Tsirelson's bound for a Bell operator with 4 + 4 observables

Hermitian operators Aᵢ on one system and Bⱼ on another all square to 1. Let E₀ be the least mean of H over all such operators and all states. Does the bound for numbers ±1 still hold?
  (a) H = A₁(2B₁ + 2B₂ + B₃ + 2B₄) + A₂(B₁ − B₂ − 2B₃ + B₄) + A₃(2B₁ + 2B₃ + 2B₄) + A₄(2B₁ − 2B₄)
  (b) H = A₁(B₁ + B₂ + 2B₃ + 2B₄) + A₂(B₁ + 2B₂ + 2B₃ − B₄) + A₃(2B₁ + 2B₃ − 2B₄) + A₄(2B₁ + B₄)
  (c) H = A₁(2B₁ + B₂ + B₃ + B₄) + A₂(2B₁ − B₂ + B₃ + 2B₄) + A₃(B₁ + 2B₃ − B₄) + A₄(2B₁ − B₄)
  (d) H = A₁(B₁ + 2B₂ + 2B₃ + B₄) + A₂(2B₁ + 2B₂ − 2B₃ − 2B₄) + A₃(B₁ − 2B₃ − B₄) + A₄(B₁ + 2B₄)

Bounds are rounded outwards (lower ones down, upper ones up). Percentages come from the rounded numbers as printed.

(a) Write H = Σ AᵢCᵢ. With numbers ±1, the best A's give −Σ|Cᵢ|, and B₁ = 1 loses nothing. The signs of the B's give Σ|Cᵢ| = 14 for ++++, 12 for +++−, 10 for ++−+, 8 for ++−−, 10 for +−++, 8 for +−+−, 8 for +−−+, 12 for +−−−. So classically H ≥ −14.

For operators, with braces for anticommutators,
  C₁² = 13 + 4{B₁, B₂} + 2{B₁, B₃} + 4{B₁, B₄} + 2{B₂, B₃} + 4{B₂, B₄} + 2{B₃, B₄}
  C₂² = 7 − {B₁, B₂} − 2{B₁, B₃} + {B₁, B₄} + 2{B₂, B₃} − {B₂, B₄} − 2{B₃, B₄}
  C₃² = 12 + 4{B₁, B₃} + 4{B₁, B₄} + 4{B₃, B₄}
  C₄² = 8 − 4{B₁, B₄}
Weights are chosen roughly in proportion to 1/√⟨Cᵢ²⟩ at a numerical minimum of ⟨H⟩. The anticommutators cancel or fit into squares: W = C₁² + 3C₂² + C₃² + 3C₄² = 70 + {B₁, B₂} − {B₁, B₄} + 8{B₂, B₃} + {B₂, B₄} = 89 − [8(−B₂ + B₃)² + (B₁ − B₂ + B₄)²] ≤ 89. As ⟨AᵢCᵢ⟩² ≤ ⟨Cᵢ²⟩, Cauchy–Schwarz gives ⟨H⟩² ≤ (1 + 1/3 + 1 + 1/3)·89 = 712/3, and E₀ ≥ −15.4057.

In a singlet, spin components along unit vectors a and b have the mean product −a·b, so an Aᵢ along Cᵢ gives minus its length. With Pauli matrices Z and X, take B₁ = Z, B₂ = Z, B₃ = Z, B₄ = (1/2)Z + (√3/2)X. Then
  C₁ = 6Z + √3 X, of length √39
  C₂ = −(3/2)Z + (√3/2)X, of length √3
  C₃ = 5Z + √3 X, of length 2√7
  C₄ = Z − √3 X, of length 2
and ⟨H⟩ = −2 − √3 − 2√7 − √39 ≤ −15.2685, which breaks the classical bound.

Hence −15.4057 ≤ E₀ ≤ −15.2685, a gap of 11% of the trial state's violation of the classical bound (15.2685 − 14 = 1.2685).

(b) The signs of the B's give Σ|Cᵢ| = 15 for ++++, 15 for +++−, 7 for ++−+, 7 for ++−−, 9 for +−++, 9 for +−+−, 9 for +−−+, 9 for +−−−. So classically H ≥ −15.

For operators,
  C₁² = 10 + {B₁, B₂} + 2{B₁, B₃} + 2{B₁, B₄} + 2{B₂, B₃} + 2{B₂, B₄} + 4{B₃, B₄}
  C₂² = 10 + 2{B₁, B₂} + 2{B₁, B₃} − {B₁, B₄} + 4{B₂, B₃} − 2{B₂, B₄} − 2{B₃, B₄}
  C₃² = 12 + 4{B₁, B₃} − 4{B₁, B₄} − 4{B₃, B₄}
  C₄² = 5 + 2{B₁, B₄}
Then W = C₁² + C₂² + C₃² + 2C₄² = 42 + 3{B₁, B₂} + 8{B₁, B₃} + {B₁, B₄} + 6{B₂, B₃} − 2{B₃, B₄} = 78 − [(−B₁ + 2B₃ + B₄)² + 3(−B₁ − B₂ + 2B₃)² + 6(B₁ − B₂)²] ≤ 78. So ⟨H⟩² ≤ (1 + 1 + 1 + 1/2)·78 = 273, and E₀ ≥ −√273 ≥ −16.5228.

Take B₁ = Z, B₂ = Z, B₃ = Z, B₄ = X. Then
  C₁ = 4Z + 2X, of length 2√5
  C₂ = 5Z − X, of length √26
  C₃ = 4Z − 2X, of length 2√5
  C₄ = 2Z + X, of length √5
and ⟨H⟩ = −5√5 − √26 ≤ −16.2793, which breaks the classical bound.

Hence −16.5228 ≤ E₀ ≤ −16.2793, a gap of 19% of the trial state's violation of the classical bound (16.2793 − 15 = 1.2793).

(c) The signs of the B's give Σ|Cᵢ| = 12 for ++++, 10 for +++−, 8 for ++−+, 6 for ++−−, 12 for +−++, 10 for +−+−, 8 for +−−+, 4 for +−−−. So classically H ≥ −12.

For operators,
  C₁² = 7 + 2{B₁, B₂} + 2{B₁, B₃} + 2{B₁, B₄} + {B₂, B₃} + {B₂, B₄} + {B₃, B₄}
  C₂² = 10 − 2{B₁, B₂} + 2{B₁, B₃} + 4{B₁, B₄} − {B₂, B₃} − 2{B₂, B₄} + 2{B₃, B₄}
  C₃² = 6 + 2{B₁, B₃} − {B₁, B₄} − 2{B₃, B₄}
  C₄² = 5 − 2{B₁, B₄}
Then W = 2C₁² + 2C₂² + 3C₃² + 4C₄² = 72 + 14{B₁, B₃} + {B₁, B₄} − 2{B₂, B₄} = 106 − [2(B₂ + B₄)² + 14(−B₁ + B₃)² + (B₁ − B₄)²] ≤ 106. So ⟨H⟩² ≤ (1/2 + 1/2 + 1/3 + 1/4)·106 = 1007/6, and E₀ ≥ −12.9551.

Take B₁ = Z, B₂ = (1/2)Z + (√3/2)X, B₃ = Z, B₄ = (1/2)Z − (√3/2)X. Then
  C₁ = 4Z, of length 4
  C₂ = (7/2)Z − (3√3/2)X, of length √19
  C₃ = (5/2)Z + (√3/2)X, of length √7
  C₄ = (3/2)Z + (√3/2)X, of length √3
and ⟨H⟩ = −4 − √3 − √7 − √19 ≤ −12.7367, which breaks the classical bound.

Hence −12.9551 ≤ E₀ ≤ −12.7367, a gap of 30% of the trial state's violation of the classical bound (12.7367 − 12 = 0.7367).

(d) The signs of the B's give Σ|Cᵢ| = 11 for ++++, 9 for +++−, 11 for ++−+, 13 for ++−−, 11 for +−++, 1 for +−+−, 7 for +−−+, 13 for +−−−. So classically H ≥ −13.

For operators,
  C₁² = 10 + 2{B₁, B₂} + 2{B₁, B₃} + {B₁, B₄} + 4{B₂, B₃} + 2{B₂, B₄} + 2{B₃, B₄}
  C₂² = 16 + 4{B₁, B₂} − 4{B₁, B₃} − 4{B₁, B₄} − 4{B₂, B₃} − 4{B₂, B₄} + 4{B₃, B₄}
  C₃² = 6 − 2{B₁, B₃} − {B₁, B₄} + 2{B₃, B₄}
  C₄² = 5 + 2{B₁, B₄}
Then W = 3C₁² + 2C₂² + 3C₃² + 6C₄² = 110 + 14{B₁, B₂} − 8{B₁, B₃} + 4{B₁, B₄} + 4{B₂, B₃} − 2{B₂, B₄} + 20{B₃, B₄} = 182 − [(1/3)(−7B₁ + 6B₂ − 2B₃ + B₄)² + (5/3)(B₁ + 2B₃ − B₄)² + 16(B₃ − B₄)²] ≤ 182. So ⟨H⟩² ≤ (1/3 + 1/2 + 1/3 + 1/6)·182 = 728/3, and E₀ ≥ −15.5778.

Take B₁ = Z, B₂ = (12/13)Z + (5/13)X, B₃ = −(5/13)Z + (12/13)X, B₄ = −(5/13)Z + (12/13)X. Then
  C₁ = (22/13)Z + (46/13)X, of length 10√26/13
  C₂ = (70/13)Z − (38/13)X, of length 2√1586/13
  C₃ = (28/13)Z − (36/13)X, of length 4√130/13
  C₄ = (3/13)Z + (24/13)X, of length 3√65/13
and ⟨H⟩ ≤ −15.4179, which breaks the classical bound.

Hence −15.5778 ≤ E₀ ≤ −15.4179, a gap of 6.6% of the trial state's violation of the classical bound (15.4179 − 13 = 2.4179).